Bounds on the spread of a 5a₁ hole in stannylene

Stannylene, SnH₂, lies in the yz plane, with z pointing from Sn along the bisector of its two equal bonds. It has Sn–H = 1.79 Å and ∠HSnH = 90°. Ĥ is the Coulomb Hamiltonian of 6 electrons (18 more are frozen) in 10 orbitals: 5a₁² 3b₂² 6a₁² of Hartree–Fock (RHF) in def2-TZVP (whose core potential replaces a further 28 electrons, not counted in the labels), and the span of their 7 most occupied MP2 natural virtuals. Its rounded integrals define a finite-basis problem, not the continuum one. Energies are in eV, with totals counted from E(RHF) = −214.475 Eh. The Fock levels are 5a₁ −16.64, 3b₂ −11.05, 6a₁ −8.75, 3b₁ 2.45, 4b₂ 6.79, 7a₁ 10.31, 8a₁ 12.02, 4b₁ 14.34, 9a₁ 14.61 and 5b₂ 16.40. Percentages are uncertified weights of vectors in excitations i → a of the RHF determinant (only the largest are listed).

ψ is the lowest of 1338 ¹A₁ states (in C₂v). An electron is suddenly removed from 5a₁. Bound the probability F(t) that the ion is left less than t above ψ, from k Lanczos steps on the normalized hole state. Their diagonal and off-diagonal elements a_k and b_k are fixed by its first 2k energy moments (ψ comes from an untimed, verified diagonalization). Bounds are rounded outwards. Widths are taken from the printed bounds; other table entries, intermediate steps and diagnostics use unrounded values.

The 5a₁ spin orbital has occupation 0.9848, and its hole spreads over 880 ²A₁ states with mean a₁ = 17.024, against Koopmans' 16.64. The variance, b₁² = 4.492², is 24% 5a₁ 3b₂ → 5b₂, 20% 3b₂ 6a₁ → 4b₂ and 20% 5a₁ 6a₁ → 9a₁. By Cantelli, F(9) ≤ 4.492²/(4.492² + 8.024²) ≈ 0.239 and F(33) ≥ 15.976²/(4.492² + 15.976²) ≈ 0.926.

With a₂ = 30.848 and b₂ = 10.283, the orthonormal polynomials at t = 21 are p₁ = 3.976/4.492 = 0.8851 and p₂ = (−9.848×0.8851 − 4.492)/10.283 = −1.2845. So a line at 21 can hold at most 1/(1 + 0.8851² + 1.2845²) ≈ 0.292. It does so when the Lanczos matrix is extended to 3×3 with the diagonal element 21 − 10.283×0.8851/(−1.2845) ≈ 28.1, which gives the rounded weights 0.6874 at 14.6, 0.2913 at 21 and 0.0213 at 40.3. By the Chebyshev–Markov–Stieltjes inequalities, its weight below t, without and with that line, encloses the true one: F(21) is in [0.687, 0.979]. No gap is needed.

The chain goes on with (a, b) = (36.2, 13.5), (48.6, 15.0), …, and 32 steps take 17 ms. The table bounds F(t), and its last row the most that any cell of a fine partition of the energy axis can hold:
t | k = 1 | k = 2 | k = 4 | k = 8 | k = 16 | k = 32
9 | [0, 0.239] | [0, 0.065] | [0, 0.006] | [0, 0.002] | [0.001, 0.002] | [0.001, 0.002]
13 | [0, 0.555] | [0, 0.328] | [0, 0.121] | [0, 0.064] | [0.001, 0.002] | [0.001, 0.002]
15 | [0, 0.832] | [0, 0.788] | [0, 0.781] | [0.010, 0.759] | [0.632, 0.715] | [0.711, 0.712]
17 | [0, 1] | [0.117, 0.962] | [0.453, 0.874] | [0.587, 0.814] | [0.710, 0.720] | [0.711, 0.712]
19 | [0.162, 1] | [0.491, 0.972] | [0.643, 0.925] | [0.691, 0.873] | [0.712, 0.806] | [0.742, 0.743]
21 | [0.439, 1] | [0.687, 0.979] | [0.722, 0.968] | [0.738, 0.958] | [0.805, 0.924] | [0.889, 0.891]
25 | [0.759, 1] | [0.830, 0.992] | [0.868, 0.984] | [0.914, 0.977] | [0.932, 0.973] | [0.956, 0.966]
33 | [0.926, 1] | [0.927, 1] | [0.959, 0.995] | [0.965, 0.991] | [0.972, 0.984] | [0.975, 0.978]
any one line | ≤ 1 | ≤ 0.95 | ≤ 0.81 | ≤ 0.76 | ≤ 0.72 | ≤ 0.72

Diagonalization (uncertified) finds the main lines 0.71 at 14.82 (67% 5a₁ hole), 0.030 at 18.27 (36% 3b₂ 6a₁ → 4b₂), 0.15 at 20.02 (66% 3b₂ 6a₁ → 4b₂) and 0.041 at 22.90 (64% 6a₁² → 8a₁). By k = 32, at least 28% of the 5a₁ hole is provably outside its strongest line.

For each hole, the same bounds on F at a window's two ends bound the weight in it:
hole | occupation | a₁ | b₁ | k | heaviest Ritz line | window | weight in it
5a₁ | 0.985 | 17.02 | 4.49 | 32 | 0.711 at 14.82 | 13 to 17 | [0.710, 0.711]
3b₂ | 0.979 | 11.62 | 4.84 | 32 | 0.921 at 10.30 | 8 to 12 | [0.921, 0.922]
6a₁ | 0.965 | 9.42 | 3.79 | 32 | 0.962 at 8.70 | 7 to 11 | [0.962, 0.963]